Entropy of a four-state model with exclusions on the square lattice

Each site of the infinite square lattice is in one of the states a, b, c, d. Nearest neighbours must form one of the pairs aa, ab, bc, cd, in either order. All allowed configurations have weight 1. Bound κ = lim Z^(1/N), where Z sums these weights on a rectangle of N sites with free boundaries. The entropy per site is ln κ.

Bounds are rounded outwards (lower ones down, upper ones up). Gaps and percentages come from the printed numbers.

Let λₙ and μₙ be the growth factors of Z per row on an open strip and on a cylinder, with rows of n sites. Building Z column by column instead uses a matrix S that is symmetric, because the weights are mirror symmetric. Rayleigh's principle for S, with half of a strip as trial vector, gives κ^(n−m) ≥ λₙ/λₘ for odd m < n, and tr Sⁿ gives κⁿ ≤ μₙ for even n (Calkin–Wilf).

Each growth factor is the top eigenvalue of a transfer matrix T. Rows equivalent under spatial symmetry form one class. Entry (i, j) sums the weights of all rows of class j that can follow one of class i. Rows that are forbidden, or that nothing can follow, are left out.

Strip of 1, on a, b, c, d: T = [1 1 0 0; 1 0 1 0; 0 1 0 1; 0 0 1 0] has the characteristic factor x³ − 3x − 1, so λ₁ ≈ 1.8794.
Strip of 2, on aa, ab, bc, cd: T = [1 2 0 0; 1 1 1 0; 0 1 1 1; 0 0 1 1] has the characteristic factor x⁴ − 4x³ + 2x² + 4x − 1, so λ₂ ≈ 2.8478. Closing it changes nothing, so μ₂ = λ₂.
Strip of 3, on aaa, aab, aba, abc, bab, bcb, bcd, cbc, cdc, dcd: T = [1 2 1 0 1 0 0 0 0 0; 1 1 1 1 0 0 0 0 0 0; 1 2 0 0 1 1 0 0 0 0; 0 1 0 0 1 1 1 0 0 0; 1 0 1 2 0 0 0 1 0 0; 0 0 1 2 0 0 0 1 1 0; 0 0 0 1 0 0 0 1 1 0; 0 0 0 0 1 1 2 0 0 1; 0 0 0 0 0 1 2 0 0 1; 0 0 0 0 0 0 0 1 1 0] maps (49, 38, 47, 31, 43, 36, 18, 29, 19, 11) to (215, 165, 204, 135, 187, 157, 79, 126, 83, 48), so 204/47 ≤ λ₃ ≤ 79/18. Numerically, λ₃ ≈ 4.3568.
Cylinder of 3, on aaa, aab: T = [1 3; 1 2], so μ₃ = (3 + √13)/2 ≈ 3.3028.
Strip of 4, on aaaa, aaab, aaba, aabc, abab, abcb, abcd, baab, babc, bcbc, bcdc, cbcd, cdcd: T = [1 2 2 0 2 0 0 1 0 0 0 0 0; 1 1 2 1 1 0 0 0 1 0 0 0 0; 1 2 1 0 1 1 0 1 0 0 0 0 0; 0 1 0 0 1 1 1 1 0 0 0 0 0; 1 1 1 1 1 1 0 0 1 1 0 0 0; 0 0 1 1 1 1 0 0 1 1 1 0 0; 0 0 0 1 0 0 0 0 1 1 1 0 0; 1 0 2 2 0 0 0 0 0 0 0 0 0; 0 1 0 0 1 1 1 0 1 1 0 1 0; 0 0 0 0 1 1 1 0 1 1 1 1 1; 0 0 0 0 0 1 1 0 0 1 1 1 1; 0 0 0 0 0 0 0 0 1 1 1 1 1; 0 0 0 0 0 0 0 0 0 1 1 1 1] maps (34, 28, 29, 17, 31, 23, 11, 19, 22, 21, 13, 11, 8) to (229, 190, 192, 112, 205, 156, 73, 126, 147, 140, 87, 75, 53), so 112/17 ≤ λ₄ ≤ 75/11. Numerically, λ₄ ≈ 6.6851.
Cylinder of 4, on aaaa, aaab, abab, abcb, bcbc, bcdc, cdcd: T = [1 4 2 0 0 0 0; 1 3 1 1 0 0 0; 1 2 1 2 1 0 0; 0 1 1 2 1 1 0; 0 0 1 2 1 2 1; 0 0 0 1 1 2 1; 0 0 0 0 1 2 1] maps (46, 38, 42, 31, 30, 18, 13) to (282, 233, 256, 190, 183, 110, 79), so 79/13 ≤ μ₄ ≤ 233/38. Numerically, μ₄ ≈ 6.1187.

Each eigenvalue lies between a Rayleigh quotient and the largest ratio (Tv)ᵢ/vᵢ of a positive vector (Collatz–Wielandt), and what follows uses those enclosures unrounded, or the exact values. The table takes the best m, and gives the least gap so far in ln κ over the entropy, Δ ≈ 0.43 per site. The time at n = 5 includes finding μ₅.
n | m | κ ≥ | κ ≤ | gap/Δ | time
2 | 1 | 1.5152 | 1.6876 | 25% | <0.01 s
3 | 1 | 1.5225 | – | 24% | <0.01 s
4 | 3 | 1.5344 | 1.5728 | 5.7% | <0.01 s
5 | 3 | 1.5354 | – | 5.6% | 0.01 s
6 | 5 | 1.5374 | 1.5528 | 2.3% | 0.05 s
7 | 5 | 1.5377 | – | 2.3% | 0.06 s
8 | 7 | 1.5383 | 1.5462 | 1.2% | 2 s
9 | 7 | 1.5384 | – | 1.2% | 2 s

Parity matters here: μ₃^(1/3) = 1.489 is below κ. The trial vector may also weight the states a, b, c, d along each side of the strip: (6, 5, 4, 3) lifts √(λ₃/λ₁) from 1.5225 to 1.5359, and (4, 4, 3, 3) lifts √(λ₅/λ₃) from 1.5354 to 1.5384.

Altogether 1.5384 ≤ κ ≤ 1.5462, so 0.4307 ≤ ln κ ≤ 0.4359. Averaging each interaction independently, like Pauling, gives κ ≈ 4 × (7/16)² = 0.76563, whose logarithm lies 162% of Δ below the lower bound.